An angle-dependent inverse-square term in three dimensions

(a) In polar coordinates in three dimensions, let K = −∇² − 4/r + V(θ)/r² with V = 2 + cos θ − (1/2) cos²θ (ħ²/2m = 1). Decide whether K is bounded below, and if so enclose its lowest energy E₀.
(b) As in (a), with V = 2 + 2 cos θ − (1/2) cos²θ.
(c) As in (a), with V = 2 + 9 cos θ − (1/2) cos²θ.

Bounds are rounded outwards (lower ones down, upper ones up). Gaps and percentages come from the rounded numbers as printed.

(a) Let Λ be the lowest level of the angular operator H = L² + V. The radial problem has Λ/r², so by Hardy's inequality K is bounded below if Λ > −1/4, and not if Λ < −1/4. The ground state of H has no node, so work among functions of θ alone. The angular Laplacian is Δψ = ψ″ + ψ′ cot θ, with weight sin θ. With c = cos θ ∈ [−1, 1], V = −c²/2 + c + 2.

For real W(θ), integrating ‖ψ′ + Wψ‖² by parts gives H = A†A + U, with A = d/dθ + W and U = V + div W − W², where div W = W′ + W cot θ. As A†A ≥ 0, Λ ≥ inf U, and a number lies under U if the difference can be written with no negative term. With W = a sin θ, U = (a² − 1/2)c² + (2a + 1)c + 2 − a², and inf U is largest near a = −0.500. For W = −(1/2) sin θ,
  div W = −c and W² = 1/4 − c²/4
  U = 7/4 − c²/4
  U − 3/2 = 1/4 − c²/4 = (1/4)(1 − c²) ≥ 0
so Λ ≥ 3/2 = 1.5.

Take ψ = 1 − c/2, so that ψ′ = (1/2) sin θ. Averaging over the normalized measure, ⟨cⁿ⁺²⟩/⟨cⁿ⟩ = (n + 1)/(n + 3) and odd moments vanish, so ⟨c²⟩ = 1/3 and ⟨c⁴⟩ = 1/5. Then
  norm = ⟨c²/4 − c + 1⟩ = 1/12 + 1 = 13/12
  kinetic = ⟨−c²/4 + 1/4⟩ = −1/12 + 1/4 = 1/6
  potential = ⟨−c⁴/8 + 3c³/4 − c² − c + 2⟩ = −1/40 − 1/3 + 2 = 197/120
and Λ ≤ (1/6 + 197/120)/(13/12) = 217/130 < 1.670.

So K is bounded below. Its Friedrichs extension has E₀ = −16/(1 + 2√(Λ + 1/4))², which increases with Λ: E₀ ≥ −16/(1 + 2√(7/4))² = −16/(1 + √7)² > −1.204 and E₀ ≤ −16/(1 + 2√(499/260))² < −1.125.

So −1.204 ≤ E₀ ≤ −1.125, a gap of 7.0% of the binding energy. Numerically (uncertified) E₀ ≈ −1.1313. On the same scale the lower bound misses it by 6.4%, and the upper by 0.56%.

(b) With c = cos θ ∈ [−1, 1], V = −c²/2 + 2c + 2.

With W = (bc + a) sin θ, U = b²c⁴ + 2abc³ + (a² − b² + 3b − 1/2)c² + (−2ab + 2a + 2)c − a² − b + 2, and inf U is largest near a = −0.917 and b = −0.0603. For W = (−8c/125 − 23/25) sin θ,
  div W = −24c²/125 − 46c/25 + 8/125 and W² = −64c⁴/15625 − 368c³/3125 − 13161c²/15625 + 368c/3125 + 529/625
  U = 64c⁴/15625 + 368c³/3125 + 4697c²/31250 + 132c/3125 + 761/625
  U − 303/250 = (c + 1)[(52441/875000)(c + 70/229)² + c²(64c/15625 + 9403/175000)] ≥ 0
so Λ ≥ 303/250 = 1.212.

Take ψ = 1 − c + 2c²/5, so that ψ′ = (1 − 4c/5) sin θ. Averaging over the normalized measure, ⟨cⁿ⁺²⟩/⟨cⁿ⟩ = (n + 1)/(n + 3) and odd moments vanish, so ⟨c²⟩ = 1/3, ⟨c⁴⟩ = 1/5 and ⟨c⁶⟩ = 1/7. Then
  norm = ⟨4c⁴/25 − 4c³/5 + 9c²/5 − 2c + 1⟩ = 4/125 + 3/5 + 1 = 204/125
  kinetic = ⟨−16c⁴/25 + 8c³/5 − 9c²/25 − 8c/5 + 1⟩ = −16/125 − 3/25 + 1 = 94/125
  potential = ⟨−2c⁶/25 + 18c⁵/25 − 109c⁴/50 + 3c³ − 9c²/10 − 2c + 2⟩ = −2/175 − 109/250 − 3/10 + 2 = 1096/875
and Λ ≤ (94/125 + 1096/875)/(204/125) = 877/714 < 1.2283.

So K is bounded below. Its Friedrichs extension has E₀ = −16/(1 + 2√(Λ + 1/4))², which increases with Λ: E₀ ≥ −16/(1 + 2√(731/500))² > −1.3694 and E₀ ≤ −16/(1 + 2√(2111/1428))² < −1.3586.

So −1.3694 ≤ E₀ ≤ −1.3586, a gap of 0.79% of the binding energy. Numerically (uncertified) E₀ ≈ −1.35989. On the same scale the lower bound misses it by 0.70%, and the upper by 0.095%.

(c) With c = cos θ ∈ [−1, 1], V = −c²/2 + 9c + 2.

With W = (bc + a) sin θ, U = b²c⁴ + 2abc³ + (a² − b² + 3b − 1/2)c² + (−2ab + 2a + 9)c − a² − b + 2, and inf U is largest near a = −2.34 and b = −0.406. For W = (−3c/8 − 37/16) sin θ,
  div W = −9c²/8 − 37c/8 + 3/8 and W² = −9c⁴/64 − 111c³/64 − 1333c²/256 + 111c/64 + 1369/256
  U = 9c⁴/64 + 111c³/64 + 917c²/256 + 169c/64 − 761/256
  U + 363/100 = (c + 2/3)²[(c + 1)(9c/64 + 45/32) + 9/256] + (1/64)(c + 1)² + 7/6400 ≥ 0
so Λ ≥ −363/100 = −3.63.

Take ψ = 1 − 3c + 2c², so that ψ′ = (3 − 4c) sin θ. Averaging over the normalized measure, ⟨cⁿ⁺²⟩/⟨cⁿ⟩ = (n + 1)/(n + 3) and odd moments vanish, so ⟨c²⟩ = 1/3, ⟨c⁴⟩ = 1/5 and ⟨c⁶⟩ = 1/7. Then
  norm = ⟨4c⁴ − 12c³ + 13c² − 6c + 1⟩ = 4/5 + 13/3 + 1 = 92/15
  kinetic = ⟨−16c⁴ + 24c³ + 7c² − 24c + 9⟩ = −16/5 + 7/3 + 9 = 122/15
  potential = ⟨−2c⁶ + 42c⁵ − 213c⁴/2 + 96c³ − 57c²/2 − 3c + 2⟩ = −2/7 − 213/10 − 19/2 + 2 = −1018/35
and Λ ≤ (122/15 − 1018/35)/(92/15) = −550/161 < −3.416.

So −3.630 ≤ Λ ≤ −3.416, a gap of 6.4% of Λ's distance from the Hardy limit (3.34). Numerically (uncertified) Λ ≈ −3.5938. On the same scale the lower bound misses it by 1.1%, and the upper by 5.3%. As Λ < −1/4, K is unbounded below: shrinking a state sends its energy to −∞.